Ground-state energy in the plane of jellium with the Riesz repulsion 1/√r

Identical classical particles lie in the plane at mean density 1, with the pair energy v(r) = 1/√r. A uniform neutralizing background removes the k = 0 Fourier component. Bound e₀, the infimum of the energy per particle e over all periodic configurations, with any cell and any number of particles in it.

Bounds are rounded outwards (lower ones down, upper ones up). Gaps come from the printed bounds.

The potential is a mixture of Gaussians, v = ∫ exp(−τr²) dμ with dμ = τ^(−3/4) dτ/Γ(1/4). Each is positive and has a positive transform, so it contributes at least the larger of 0 and [(π/τ) − 1]/2, before the background is subtracted. So split v at τ = π into the narrow part s = Γ(1/4, πr²)/(Γ(1/4) √r) and the wide part w, with ŵ(k) = ∫₀^π (π/τ) exp(−π²k²/τ) dμ. Poisson summation gives
e = b + ½ Σ n s(r) + ½ Σ m ŵ(k),
where n is the mean number of partners at distance r, m ≥ 0 is the Bragg intensity at |k| > 0 (1 for each reciprocal vector of a lattice), and transforms use exp(−2πik·x). Both sums are nonnegative, as in Onsager's argument, so e₀ ≥ b = [−ŝ(0) − w(0)]/2 ≈ (−0.489604 − 1.468813)/2, which rounds down to −0.979209.

Crystals, with both sums taken over all shells and their tails bounded:
crystal | first two r (n) | ½ Σ n s | first two k (m) | ½ Σ m ŵ | e, at most
triangular | 1.075 (6), 1.861 (6) | 0.00689 | 1.075 (6), 1.861 (6) | 0.00764 | −0.96467
square | 1 (4), 1.414 (4) | 0.008656 | 1 (4), 1.414 (4) | 0.009708 | −0.96084
honeycomb | 0.877 (3), 1.52 (6) | 0.016426 | 0.76 (1.5), 1.316 (6) | 0.023391 | −0.93939
kagome | 0.931 (4), 1.612 (4) | 0.01459 | 0.62 (0.67), 1.075 (0.67) | 0.02921 | −0.93540
Carried to more digits, the first has e ≤ −0.964675742909.

The sums can't both be small. For any radial Schwartz function g, Σ n g(r) − Σ m ĝ(k) = ĝ(0) − g(0), so g ≤ s and ĝ ≥ −ŵ give Cohn and Kumar's bound e₀ ≥ b + [ĝ(0) − g(0)]/2. One shell, the same in r and k, satisfies this identity for every cubic in x = πr² times e⁻ˣ if 2x² − 9x + 6 = 0 and n = m = eˣ/(2x − 1). The larger root is x = 3.686, so r = 1.0832 and n = 6.260. A cubic can thus gain at most (6.260/2)(0.002136 + 0.002366), which rounds up to 0.0141. With x = πr² and y = πk², the transform takes x, x², x³ times e⁻ˣ to 1 − y, 2 − 4y + y², 6 − 18y + 9y² − y³ times e⁻ʸ. So
g = (−0.02112 + 0.01296x + 0.02197x² − 0.004793x³) e⁻ˣ has
ĝ = (0.007022 − 0.014566y − 0.021167y² + 0.004793y³) e⁻ʸ.
Interval arithmetic proves both inequalities for this pair, which gains 0.014071: e₀ ≥ −0.96514.

Optimized polynomials, verified in the same way. Gaps are relative to the correlation energy, 0.9647, by which the upper bound undercuts the 0 of uncorrelated particles. The shells (uncertified) are the first with a weight over 0.001 in the relaxed optimum, the cheapest n, m ≥ 0 that obey Poisson's formula to that degree. No configuration need have them.
degree | r (n) | k (m) | lower bound | gap | seconds
3 | 1.083 (6.26) | 1.083 (6.26) | −0.965121 | 0.046% | 0.06
7 | 1.075 (6.03), 1.92 (9.31) | 1.075 (6.03), 1.92 (9.31) | −0.9647198 | 0.0046% | 0.08
11 | 1.075 (6.01), 1.884 (7.32) | 1.075 (6.01), 1.884 (7.32) | −0.9646891 | 0.0014% | 0.1
19 | 1.075 (6), 1.861 (6) | 1.075 (6), 1.861 (6) | −0.964675771 | 2.9×10⁻⁶% | 0.2
31 | 1.075 (6), 1.861 (6) | 1.075 (6), 1.861 (6) | −0.964675742973 | 6.6×10⁻⁹% | 0.4
So −0.964675742973 ≤ e₀ ≤ −0.964675742909.

With the g of degree 31, Σ n (s − g) is at most twice the gap of 6.4×10⁻¹¹ in any configuration at least as good as the best crystal here. For r ≤ 0.85, s − g ≥ 0.0062, so a particle averages at most 2.1×10⁻⁸ partners there, where an ideal gas has 2.3. For r ≤ 0.95, s − g ≥ 0.0013, so a particle averages at most 9.9×10⁻⁸ partners there, where an ideal gas has 2.8. For 1.25 ≤ r ≤ 1.55, s − g ≥ 0.00024, so a particle averages at most 5.4×10⁻⁷ partners there, where an ideal gas has 2.6.